Two-sided bounds on the ionization energies of ozone

Ozone, O₃, lies in the yz plane, with z pointing from O along the bisector of its two equal bonds. It has O–O′ = 1.25 Å and ∠O′OO′ = 118°. Ĥ is the Coulomb Hamiltonian of 14 electrons (10 more are frozen) in 10 orbitals: 4a₁² 5a₁² 3b₂² 1b₁² 4b₂² 6a₁² 1a₂² of Hartree–Fock (RHF) in cc-pVDZ, and the 3 virtual combinations closest to the STO-3G space. Its rounded integrals define a finite-basis problem, not the continuum one. Energies are in eV, with totals counted from E(RHF) = −224.273 Eh. The Fock levels are 4a₁ −29.50 (61% on O′), 5a₁ −22.86 (52% on O′), 3b₂ −21.82 (73% on O′), 1b₁ −21.63 (61% on O), 4b₂ −15.21 (99% on O′), 6a₁ −14.75 (81% on O′), 1a₂ −13.15 (100% on O′), 2b₁ 0.13 (61% on O′), 7a₁ 11.57 (64% on O′) and 5b₂ 14.44 (55% on O′). Percentages are uncertified weights of orbitals on sets of like atoms and, below, of vectors in excitations i → a of the RHF determinant (only the largest are listed).

ψ is the lowest of 1294 ¹A₁ states (in C₂v). Bound the vertical ionization energies I₁ ≤ I₂ ≤ …, counted within each symmetry, to ²A₂, ²A₁ and ²B₂ states of O₃⁺ in the same orbitals, with trial spaces of up to n + 1 holes and n particles (1h, 2h1p, …) and sharp floors under higher levels. Bounds are rounded outwards. Widths are taken from the printed bounds; other table entries, intermediate steps and diagnostics use unrounded values.

As exceptions, the intervals for I + ε and comparisons between bounds come from the printed numbers. In the tables, the Ritz value θ₁ is an upper bound, and so is rounded up.

A converged Temple bound fixes ψ's energy at −5.0369. Counted from there, Ritz values θ_j are upper bounds on I_j. Let W be the Gram matrix of their residuals, with W₁₁ = σ₁². Let β_m be level m + 1, rounded down after an untimed diagonalization and proved by a Cholesky factorization, so that I_(m+1) ≥ β_m. If θ_m < β_m, the eigenvalues of the m×m matrix θ_j δ_jk − W_jk/√((β_m − θ_j)(β_m − θ_k)) are lower bounds on I₁ to I_m (Lehmann; Temple for m = 1).

²A₂ has 3432 states, beginning with 84% 1a₂ hole, 84% 4b₂ 6a₁ → 2b₁, 58% 4b₂ 6a₁ → 2b₁ and 38% 6a₁² 1a₂ → 2b₁², and β₁ = 14.95, β₂ = 16.99 and β₃ = 20.16. The bare 1a₂ hole has θ = 13.150 + 5.037, and 20% of its variance is from 2h1p terms; its largest part is 16% 3b₂ 1b₁ 1a₂ → 2b₁ 5b₂. At 5h4p, θ₁ = 13.091, θ₂ = 14.977, W₁₁ = 0.7085, W₂₂ = 1.982 and |W₁₂| = 0.01636. Temple gives I₁ ≥ 13.091 − 0.7085/(14.95 − 13.091) ≈ 12.70. For m = 2 the diagonal is 13.091 − 0.7085/3.899 = 12.91 and 14.977 − 1.982/2.013 = 13.99, and the coupling 0.01636/√(3.899×2.013) = 0.00584, so I₁ ≥ 12.90 and I₂ ≥ 13.99.
space | size | ms | θ₁ | σ₁ | I₁ ≥ (m = 1) | I₁ ≥ (m = 2) | I₁ ≥ (m = 3) | I₂ without β₁
1h | 1 | 9 | 18.19 | 13.9 | – | – | – | –
2h1p | 35 | 28 | 16.58 | 12.5 | – | – | – | ≤ 19.16
3h2p | 310 | 35 | 13.50 | 5.07 | −4.17 | −187 | −28.51 | [6.14, 16.63]
4h3p | 1178 | 230 | 13.26 | 3.58 | 5.72 | 5.45 | 10.71 | [11.44, 15.22]
5h4p | 2442 | 2200 | 13.10 | 0.842 | 12.70 | 12.90 | 12.99 | [14.59, 14.98]
6h5p | 3242 | 5800 | 13.086 | 0.422 | 12.989 | 13.039 | 13.059 | [14.900, 14.956]
At 5h4p, m = 3 is 3.6 times as tight as Temple.

²A₁ has 3498 states, beginning with 75% 6a₁ hole, 75% 4b₂ 1a₂ → 2b₁, 32% 4b₂ 1a₂ → 2b₁ and 22% 5a₁ hole, and β₁ = 16.16, β₂ = 17.82 and β₃ = 20.07. The bare 6a₁ hole has θ = 14.746 + 5.037, and 33% of its variance is from 2h1p terms; its largest part is 11% 3b₂ 1b₁ 6a₁ → 2b₁ 5b₂. At 4h3p, Temple gives I₁ ≥ 12.526 − 3.933²/(16.16 − 12.526) ≈ 8.26.
space | size | ms | θ₁ | σ₁ | I₁ ≥ (m = 1) | I₁ ≥ (m = 2) | I₁ ≥ (m = 3)
1h | 3 | 30 | 19.79 | 16.7 | – | – | –
2h1p | 42 | 30 | 16.38 | 12.8 | – | – | –
3h2p | 325 | 39 | 13.10 | 6.51 | −0.72 | −558 | −31.61
4h3p | 1202 | 260 | 12.53 | 3.93 | 8.26 | 6.36 | 6.11
5h4p | 2482 | 2500 | 12.32 | 1.18 | 11.95 | 12.06 | 12.13
6h5p | 3296 | 6400 | 12.307 | 0.432 | 12.257 | 12.272 | 12.281
At 5h4p, m = 3 is 1.9 times as tight as Temple.

²B₂ has 3488 states, beginning with 73% 4b₂ hole, 81% 6a₁ 1a₂ → 2b₁, 42% 6a₁ 1a₂ → 2b₁ and 75% 4b₂ 6a₁² → 2b₁², and β₁ = 15.45, β₂ = 18.45 and β₃ = 19.12. The bare 4b₂ hole has θ = 15.214 + 5.037, and 31% of its variance is from 2h1p terms; its largest part is 11% 3b₂ 1b₁ 4b₂ → 2b₁ 5b₂. At 4h3p, Temple gives I₁ ≥ 12.864 − 4.028²/(15.45 − 12.864) ≈ 6.58.
space | size | ms | θ₁ | σ₁ | I₁ ≥ (m = 1) | I₁ ≥ (m = 2) | I₁ ≥ (m = 3)
1h | 2 | 20 | 20.26 | 16.7 | – | – | –
2h1p | 41 | 30 | 16.66 | 12.9 | – | – | –
3h2p | 321 | 36 | 13.48 | 6.65 | −8.93 | −23.02 | –
4h3p | 1198 | 250 | 12.87 | 4.03 | 6.58 | 9.94 | −48.65
5h4p | 2472 | 2600 | 12.65 | 1.22 | 12.11 | 12.39 | 12.09
6h5p | 3286 | 6100 | 12.635 | 0.462 | 12.558 | 12.597 | 12.601
At 6h5p, m = 3 is 2.3 times as tight as Temple. At 4h3p, m = 3 is 9.8 times looser than Temple.

The best bounds, including those from β, compare with Koopmans' theorem (ε is the Fock level, as rounded) as follows, for the distinct tabulated levels enclosed to within 2 eV:
state | largest part | I | width/I | Koopmans' −ε | I + ε
1 ²A₁ | 75% 6a₁ hole | [12.281, 12.307] | 0.21% | 14.75 | [−2.469, −2.443]
1 ²B₂ | 73% 4b₂ hole | [12.601, 12.635] | 0.27% | 15.21 | [−2.609, −2.575]
1 ²A₂ | 84% 1a₂ hole | [13.059, 13.086] | 0.21% | 13.15 | [−0.091, −0.064]
2 ²A₂ | 84% 4b₂ 6a₁ → 2b₁ | [14.95, 14.956] | 0.040% | – | –

So 1 ²A₁ lies at least 0.752 eV below 1 ²A₂, against Koopmans' order.